The third electron miniband of a nonpolar GaN/AlGaN superlattice with eight layers in 12.5 nm

At zero in-plane momentum, an electron's envelope u(z) has H = −(d/dz) p (d/dz) + V, with p = (38.1/m) meV nm² for a relative mass m. These model layers repeat without end:

layer | material | d (nm) | V (meV) | m
1 | Al0.5Ga0.5N | 0.5 | 850 | 0.26
2 | GaN | 2.5 | 0 | 0.2
3 | Al0.5Ga0.5N | 0.5 | 850 | 0.26
4 | GaN | 2.5 | 0 | 0.2
5 | Al0.5Ga0.5N | 1 | 850 | 0.26
6 | GaN | 3 | 0 | 0.2
7 | Al0.5Ga0.5N | 0.5 | 850 | 0.26
8 | GaN | 2 | 0 | 0.2

Enclose miniband 3 for all Bloch vectors, in meV.

All bounds are rounded outwards (lower ones down, upper ones up). Widths, gaps and percentages come from the printed bounds.

A free (Neumann) cut lets u jump, so it can only lower the levels. A hard (Dirichlet) one forces u = 0, and can only raise them. Neither leaves any dependence on the Bloch vector. Cutting all eight interfaces leaves boxes with levels V + p(jπ/d)², from j = 0 if free and j = 1 if hard. Here p ≈ 146.538, 190.50, 146.538, 190.50, 146.538, 190.50, 146.538, 190.50 and pπ²/d² ≈ 5785.1, 300.83, 5785.1, 300.83, 1446.3, 208.91, 5785.1, 470.04. Rounded outwards, the free levels start 0, 0, 0, 0 and the hard ones 209, 301, 301, 471.

Cutting through the middles of layers 1, 3, 5 and 7 leaves four wells.

between layers | lowest free levels ≥ | lowest hard levels ≤
1 and 3 | 97.7, 438.1 | 198.5, 797.9
3 and 5 | 112.3, 468.7 | 179.3, 720.2
5 and 7 | 88.8, 368.0 | 134.5, 539.6
7 and 1 | 126.3 | 283.1

Sorted, these put miniband 3 in [112.3, 198.5] and miniband 4 above 126.3, which doesn't separate them.

Each level is certified by a count. A layer's solution with end values u and w gives ⟨H − E⟩ = a(u² + w²) − 2buw, where q = √(|E − V|/p), a = pq cot qd and b = pq/sin qd (hyperbolic if E < V). Adding these forms gives an exact Schur complement, a cyclic matrix in which neighbouring interfaces couple by −b (the last by +b if u is antiperiodic). So the levels below E number Σ ⌊qd/π⌋, over layers with E > V, plus that matrix's negative pivots (Wittrick–Williams).

By Floquet theory the bottom of miniband 3 is the third periodic level. At E = 154.4, with p and q unrounded in the later columns:

layer | E − V | q | qd | a | b
1 | −695.6 | 2.1787 | 1.089 | 400.765 | 242.240
2 | 154.4 | 0.9003 | 2.251 | −138.658 | 220.543
3 | −695.6 | 2.1787 | 1.089 | 400.765 | 242.240
4 | 154.4 | 0.9003 | 2.251 | −138.658 | 220.543
5 | −695.6 | 2.1787 | 2.179 | 327.554 | 73.211
6 | 154.4 | 0.9003 | 2.701 | −363.576 | 401.996
7 | −695.6 | 2.1787 | 1.089 | 400.765 | 242.240
8 | 154.4 | 0.9003 | 1.801 | −40.112 | 176.131

From the interface before layer 1, the diagonal is 360.653, 262.107, 262.107, 262.107, 188.896, −36.022, 37.189, 360.653 and the corner entry −176.131. These rounded entries have pivots 361, 99.4, −227, 520, 95.4, −92.2, 1790, 0.87, of the same signs as the exact ones, so the count is 0 + 2 = 2 and the bottom is above 154.4.

The top of miniband 3 is the third antiperiodic level. At E = 160.2:

layer | E − V | q | qd | a | b
1 | −689.8 | 2.1696 | 1.085 | 399.93 | 242.61
2 | 160.2 | 0.9170 | 2.293 | −153.77 | 232.73
3 | −689.8 | 2.1696 | 1.085 | 399.93 | 242.61
4 | 160.2 | 0.9170 | 2.293 | −153.77 | 232.73
5 | −689.8 | 2.1696 | 2.170 | 326.34 | 73.59
6 | 160.2 | 0.9170 | 2.751 | −424.39 | 458.93
7 | −689.8 | 2.1696 | 1.085 | 399.93 | 242.61
8 | 160.2 | 0.9170 | 1.834 | −47.08 | 180.93

From the interface before layer 1, the diagonal is 352.85, 246.16, 246.16, 246.16, 172.57, −98.05, −24.46, 352.85 and the corner entry 180.93. These rounded entries have pivots 353, 79.3, −436, 381, 30.4, −276, 738, −5.6, of the same signs as the exact ones, so the count is 0 + 3 = 3 and the top is below 160.2.

Bisecting on the same count gives the levels for each choice of cut:

cut at | bottom ≥ | top ≤ | excess over the last row's width | time
every interface | 0 | 301 | 5144% | –
every barrier | 112.3 | 198.5 | 1402% | 0.6 s
middle of layer 1 only | 154.3 | 185.3 | 440% | 0.1 s on average
middle of layer 2 only | 125.1 | 189.4 | 1020% | –
middle of layer 3 only | 121.0 | 169.2 | 740% | –
middle of layer 4 only | 146.0 | 205.5 | 937% | –
middle of layer 5 only | 151.5 | 163.0 | 100% | –
middle of layer 6 only | 119.1 | 200.3 | 1315% | –
middle of layer 7 only | 145.6 | 160.6 | 161% | –
middle of layer 8 only | 150.4 | 166.9 | 187% | –
no cut | 154.42 | 160.16 | – | 0.1 s

The free cut in layer 3 loses about 33 at the bottom. Adding γu² just after it and subtracting γu² just before it changes nothing in the uncut crystal, but makes the bound 149.20 at γ = 430, 154.42 at γ = 860 and 151.25 at γ = 1700 meV nm. These γ are chosen from the uncut crystal's edge state, as about half, once and twice its p(du/dz)/u ≈ 857 there.

With no cut, the bottom is also at most 154.43 and the top at least 160.15, so the width lies in [5.72, 5.74]. Miniband 2 ends in [118.65, 118.66], so the gap below lies in [35.76, 35.78]. Miniband 4 starts in [208.06, 208.07], so the gap above lies in [47.90, 47.92].